Gap of a frustration-free condensate with 4 modes

N bosons with annihilators a, b, c, d have the Hamiltonian H/N, where H = 3B₁†B₁ + B₂†B₂ + 3B₃†B₃ and
B₁ = ac − 2b²
B₂ = ad − 2bc
B₃ = bd − c²
Bound the least nonzero level Δ as N → ∞.

All bounds are rounded outwards (lower ones down, upper ones up). The percentage width comes from the printed bounds.

H is a sum of positive terms hᵢⱼ, one for each pair of particles. On monomials in the creation operators it acts by differentiation, and is an integer matrix. It conserves n(b) + 2n(c) + 3n(d). Two particles: H = [[3,−12], [−6,24]] on ac,b²; H = [[1,−2], [−2,4]] on ad,bc; H = [[3,−6], [−3,6]] on bd,c²; and H = 0 on any other pair. So a pair term has norm 27.

Upper bounds. A condensate φ on which every B vanishes has zero energy. Move one boson to an eigenvector of the weighted sum of ∇B∇Bᵀ/|φ|². That state is an eigenstate of H/N up to an error of order 1/√N, so each nonzero eigenvalue x is at least Δ. A search for condensates with low x gave these examples. By amplitudes a:b:c:d,
1:0:0:0 has [[0,0,0,0], [0,0,0,0], [0,0,3,0], [0,0,0,1]], x²(x − 1)(x − 3) = 0, so Δ ≤ 1.
0:0:0:1 has [[1,0,0,0], [0,3,0,0], [0,0,0,0], [0,0,0,0]], x²(x − 1)(x − 3) = 0, so Δ ≤ 1.
1:2:8:32 has [[1216,−704,−104,32], [−704,3520,−1496,176], [−104,−1496,787,−100], [32,176,−100,13]]/1093, x²(1194649x² − 6050848x + 5292903) = 0, so Δ ≤ 1.125.
2:1:1:1 has [[4,−14,4,2], [−14,55,−26,−1], [4,−26,28,−10], [2,−1,−10,7]]/7, x²(49x² − 658x + 1488) = 0, so Δ ≤ (47 − √721)/7 ≤ 2.879.
1:1:2:4 has [[28,−40,−2,4], [−40,112,−52,8], [−2,−52,55,−14], [4,8,−14,4]]/22, x²(242x² − 2189x + 3516) = 0, so Δ ≤ 2.089.

Lower bounds. H² sums products of pair terms that coincide (≥ 0), share one particle (T) or are disjoint (R ≥ 0). If T + tR ≥ κH for n particles and some fixed t, averaging over the n-subsets of N particles gives T + tR(n − 3)/(N − 3) ≥ κH(N − 2)/(n − 2). For large N the left side is at most H², so Δ ≥ κ/(n − 2). For n = 3, κ is the least generalized eigenvalue away from the zero mode. On the classes of connected states on which H acts, leaving out repeated spectra:
a²c,ab²: H = [[6,−12], [−12,24]], T = [[18,−36], [−36,72]], κ = 3
a²d,abc,b³: H = [[2,−2,0], [−4,7,−36], [0,−6,72]], T = [[2,−8,72], [−16,172,−1872], [24,−312,3456]], κ² − 49κ + 36 = 0, κ = (49 − √2257)/2
abd,ac²,b²c: H = [[4,−6,−4], [−3,12,−12], [−2,−12,32]], T = [[10,6,−52], [3,90,−192], [−26,−192,488]], 5κ² − 86κ + 147 = 0, κ = (43 − √1114)/5
acd,b²d,bc²: H = [[4,−12,−4], [−6,30,−6], [−2,−6,14]], T = [[10,−60,20], [−30,306,−186], [10,−186,146]], (4κ − 7)(κ − 15) = 0, κ = 7/4
ad²,bcd,c³: H = [[2,−2,0], [−4,7,−18], [0,−3,18]], T = [[2,−8,36], [−16,64,−288], [12,−48,216]], κ(κ − 13) = 0, κ = 0
That proves nothing.
For n = 4, t = 1, κ is the least generalized eigenvalue away from the zero mode. On the classes of connected states on which H acts, leaving out repeated spectra:
a³c,a²b²: H = [[9,−12], [−18,24]], T + R = [[54,−72], [−108,144]], κ = 6
a³d,a²bc,ab³: H = [[3,−2,0], [−6,10,−36], [0,−12,72]], T + R = [[6,−16,72], [−48,362,−1980], [72,−660,3672]], κ² − 53κ + 78 = 0, κ = (53 − √2497)/2
a²bd,a²c²,ab²c,b⁴: H = [[5,−6,−4,0], [−3,18,−12,0], [−4,−24,35,−72], [0,0,−6,144]], T + R = [[22,12,−68,288], [6,252,−300,864], [−68,−600,1192,−10944], [24,144,−912,17280]], κ³ − 144κ² + 2860κ − 8736 = 0, κ = 3.741
a²cd,ab²d,abc²,b³c: H = [[8,−12,−4,0], [−12,31,−6,−6], [−4,−6,20,−36], [0,−2,−12,84]], T + R = [[52,−120,−20,216], [−120,446,−132,−444], [−20,−132,628,−2736], [72,−148,−912,5496]], 5κ³ − 440κ² + 7610κ − 26412 = 0, κ = 4.660
a²d²,abcd,ac³,b³d,b²c²: H = [[4,−2,0,0,0], [−8,11,−18,−36,−8], [0,−3,27,0,−12], [0,−6,0,81,−6], [0,−2,−18,−9,46]], T + R = [[12,−20,36,72,16], [−80,290,−378,−2268,16], [24,−63,594,216,−528], [48,−378,216,4806,−660], [16,4,−792,−990,1620]], 7κ⁴ − 779κ³ + 25620κ² − 259414κ + 337932 = 0, κ = 1.521
abd²,ac²d,b²cd,bc³: H = [[8,−6,−4,0], [−6,13,−12,−6], [−4,−12,38,−18], [0,−2,−6,30]], T + R = [[52,−24,−92,108], [−24,140,−228,−12], [−92,−228,970,−990], [36,−4,−330,798]], 3κ³ − 156κ² + 2109κ − 7444 = 0, κ = 5.598
acd²,b²d²,bc²d,c⁴: H = [[5,−12,−4,0], [−6,36,−6,0], [−4,−12,17,−36], [0,0,−3,36]], T + R = [[22,−120,4,144], [−60,684,−240,216], [4,−480,364,−1584], [12,36,−132,1080]], 3κ³ − 167κ² + 2402κ − 5016 = 0, κ = 2.505
ad³,bcd²,c³d: H = [[3,−2,0], [−6,10,−18], [0,−6,18]], T + R = [[6,−16,36], [−48,146,−342], [36,−114,270]], κ² − 17κ + 6 = 0, κ = (17 − √265)/2
So Δ ≥ 0.180.

Lower bounds on Δ as n grows. Knabe's version uses only the n-particle gap ε and the pair term's norm, and the other columns are κ/(n − 2):
n | largest matrix | gap ε of H ≥ | Knabe (ε − 27)/(n − 2) | t = 0 | t = 1 | t = 100 | seconds
3 | 3 | 5.238 | none | none | none | none | 0.02
4 | 5 | 5.689 | none | 0.180 | 0.180 | 0.180 | 0.07
5 | 6 | 6.263 | none | 0.298 | 0.298 | 0.298 | 0.09
7 | 10 | 7.634 | none | 0.448 | 0.448 | 0.448 | 0.1
10 | 18 | 10 | none | 0.577 | 0.577 | 0.577 | 0.2
15 | 36 | 14.34 | none | 9/13 | 9/13 | 9/13 | 0.7
25 | 91 | 23.64 | none | 0.798 | 0.798 | 0.798 | 1

So 0.798 ≤ Δ ≤ 1, a width of 20% of the upper bound. A worst state (uncertified) at n = 25, t = 100 has mean composition 4:≈0:1:95%, against 0:0:0:100% for the nearest tied best condensate above.